Bounds on BHeH⁶⁺ (line with spacings R and 2R, R = 1 bohr) carried over from other molecules

Two electrons move in the continuum around fixed nuclei: H, He and B lie on a line in that order, with spacings R and 2R, where R = 1. In atomic units Ĥ = h₁ + h₂ + 1/r₁₂, with h = −∇²/2 − 1/r_H − 2/r_He − 5/r_B. Energies omit the nuclear repulsion, 2/1 + 10/2 + 5/3 ≈ 8.667. The point group is C∞v, of whose rotations about the z axis only multiples of 45° are used to sort the states. How well do certified results for other charges and sizes bound the energy E of its lowest singlet and triplet, with no new integral?

Bounds are rounded outwards (lower ones down, upper ones up), with L/κ and its weighted sum rounded down. Percentages come from the printed numbers.

Let another molecule have the certified lower bound L, and fit on some of these centres when enlarged κ times. Scaling gives κT − ΣZ/r + 1/r₁₂ ≥ L/κ with its charges Z, where T is the kinetic energy. From a library of solved molecules of comparable charge and size, a linear program picks some, with weights w that use no more repulsion than Ĥ has (Σw ≤ 1), and leave a share t = 1 − Σwκ ≥ 0 of T. If charges totalling z are still missing, they and tT are bounded like a hydrogenic atom, which costs z²/t for singlets and 5z²/(8t) for triplets. Then E is at least Σ wL/κ less that cost. Each row names a molecule, its charges and the centres that it is put on, and κ is the first two centres' distance here over that in the molecule (rounded up if irrational).

singlets of diatomics | L | κ | Z at H | Z at He | Z at B | L/κ | w
BeLi⁵⁺ (4, 3) on B, He | −16.063 | 2/2.5 = 0.8 | 0 | 3 | 4 | −20.079 | 2/7
BLi⁶⁺ (5, 3) on B, H | −24.434 | 3/2.5 = 1.2 | 3 | 0 | 5 | −20.362 | 9/28
BLi⁶⁺ (5, 3) on B, He | −24.434 | 2/2.5 = 0.8 | 0 | 3 | 5 | −30.543 | 2/7
NH⁶⁺ (7, 1) on B, H | −45.582 | 3/2.5 = 1.2 | 1 | 0 | 7 | −37.985 | 1/28
OBe¹⁰⁺ (8, 4) on B, He | −65.566 | 2/1.25 = 1.6 | 0 | 4 | 8 | −40.979 | 1/14
weighted sum |  | 1 | 1 | 2 | 5 | −25.2921 | 1

No charge is missing, so E ≥ −25.2921.

singlets of up to three centres | L | κ | Z at H | Z at He | Z at B | L/κ | w
BeH₂⁴⁺ (1, 1, 4) on H, He, B | −14.991 | 1/1.25 = 0.8 | 1 | 1 | 4 | −18.739 | 1/28
CHeH⁷⁺ (2, 1, 6) on H, He, B | −35.326 | 1/0.8 = 1.25 | 2 | 1 | 6 | −28.261 | 3/7
BeLiH⁶⁺ (3, 1, 4) on H, He, B | −16.666 | 1/1 = 1 | 3 | 1 | 4 | −16.666 | 1/28
BeLi⁵⁺ (4, 3) on B, He | −16.063 | 2/2.5 = 0.8 | 0 | 3 | 4 | −20.079 | 5/14
BLi⁶⁺ (5, 3) on B, He | −24.434 | 2/2.5 = 0.8 | 0 | 3 | 5 | −30.543 | 1/7
weighted sum |  | 1 | 1 | 2 | 5 | −24.9107 | 1

No charge is missing, so E ≥ −24.9107. From above, the library's best singlet trial function for this shape, that of BH₂⁵⁺ (1, 1, 5) on H, He, B, with κ = 1, has T ≤ 22.027, 1/r₁₂ ≤ 2.815 and Σ1/r ≥ 0.667 at H, 1.001 at He and 9.374 at B, so E ≤ 22.027 + (2.815 − 0.667 − 2·1.001 − 5·9.374) ≤ −24.697.

triplets of diatomics | L | κ | Z at H | Z at He | Z at B | L/κ | w
BeHe⁴⁺ (4, 2) on B, He | −11.689 | 2/3 = 2/3 | 0 | 2 | 4 | −17.534 | 0.1
BeLi⁵⁺ (4, 3) on B, He | −14.909 | 2/2.5 = 0.8 | 0 | 3 | 4 | −18.637 | 0.2
BLi⁶⁺ (5, 3) on B, H | −19.815 | 3/2.5 = 1.2 | 3 | 0 | 5 | −16.513 | 1/3
BLi⁶⁺ (5, 3) on B, He | −19.815 | 2/2.5 = 0.8 | 0 | 3 | 5 | −24.769 | 4/15
OBe¹⁰⁺ (8, 4) on B, He | −49.039 | 2/1.25 = 1.6 | 0 | 4 | 8 | −30.650 | 0.1
weighted sum |  | 1 | 1 | 2 | 5 | −20.6552 | 1

No charge is missing, so E ≥ −20.6552.

triplets of up to three centres | L | κ | Z at H | Z at He | Z at B | L/κ | w
CHeH⁷⁺ (1, 2, 6) on H, He, B | −26.093 | 1/0.8 = 1.25 | 1 | 2 | 6 | −20.875 | 0.1
CHeH⁷⁺ (2, 1, 6) on H, He, B | −25.274 | 1/0.8 = 1.25 | 2 | 1 | 6 | −20.220 | 0.1
BeHe₂⁶⁺ (2, 2, 4) on H, He, B | −15.348 | 1/1 = 1 | 2 | 2 | 4 | −15.348 | 0.35
BHe⁵⁺ (5, 2) on B, He | −17.010 | 2/2.5 = 0.8 | 0 | 2 | 5 | −21.263 | 0.4
OBe¹⁰⁺ (8, 4) on B, He | −49.039 | 2/1.25 = 1.6 | 0 | 4 | 8 | −30.650 | 0.05
weighted sum |  | 1 | 1 | 2 | 5 | −19.5190 | 1

No charge is missing, so E ≥ −19.5190. From above, the library's best triplet trial function for this shape, that of CHeH⁷⁺ (1, 2, 6) on H, He, B, with κ = 1.25, has T ≤ 20.632, 1/r₁₂ ≤ 0.776 and Σ1/r ≥ 1.418 at H, 2.575 at He and 6.821 at B, so E ≤ 20.632/1.25² + (0.776 − 1.418 − 2·2.575 − 5·6.821)/1.25 ≤ −18.713.

Solving this system directly shows the losses. In brackets is each bound's distance from the direct upper bound, relative to the ionization energy (the ion's ground energy, from a separate trial function, less this level's upper bound: −13.835 + 24.701 = 10.866 for ¹Σ⁺, −13.835 + 18.839 = 5.004 for ³Σ⁺):

spin | direct enclosure | direct, without electron repulsion | carried lower bounds | carried upper bound
singlet | [−24.7015774, −24.7015582] | −27.672 (27%) | −25.2921 (5.4%), −24.9107 (1.9%) | −24.697 (0.042%)
triplet | [−18.839420, −18.839186] | −19.419 (12%) | −20.6552 (36%), −19.5190 (14%) | −18.713 (2.5%)

The carried bounds alone put the triplet at least 5.1780 above the singlet.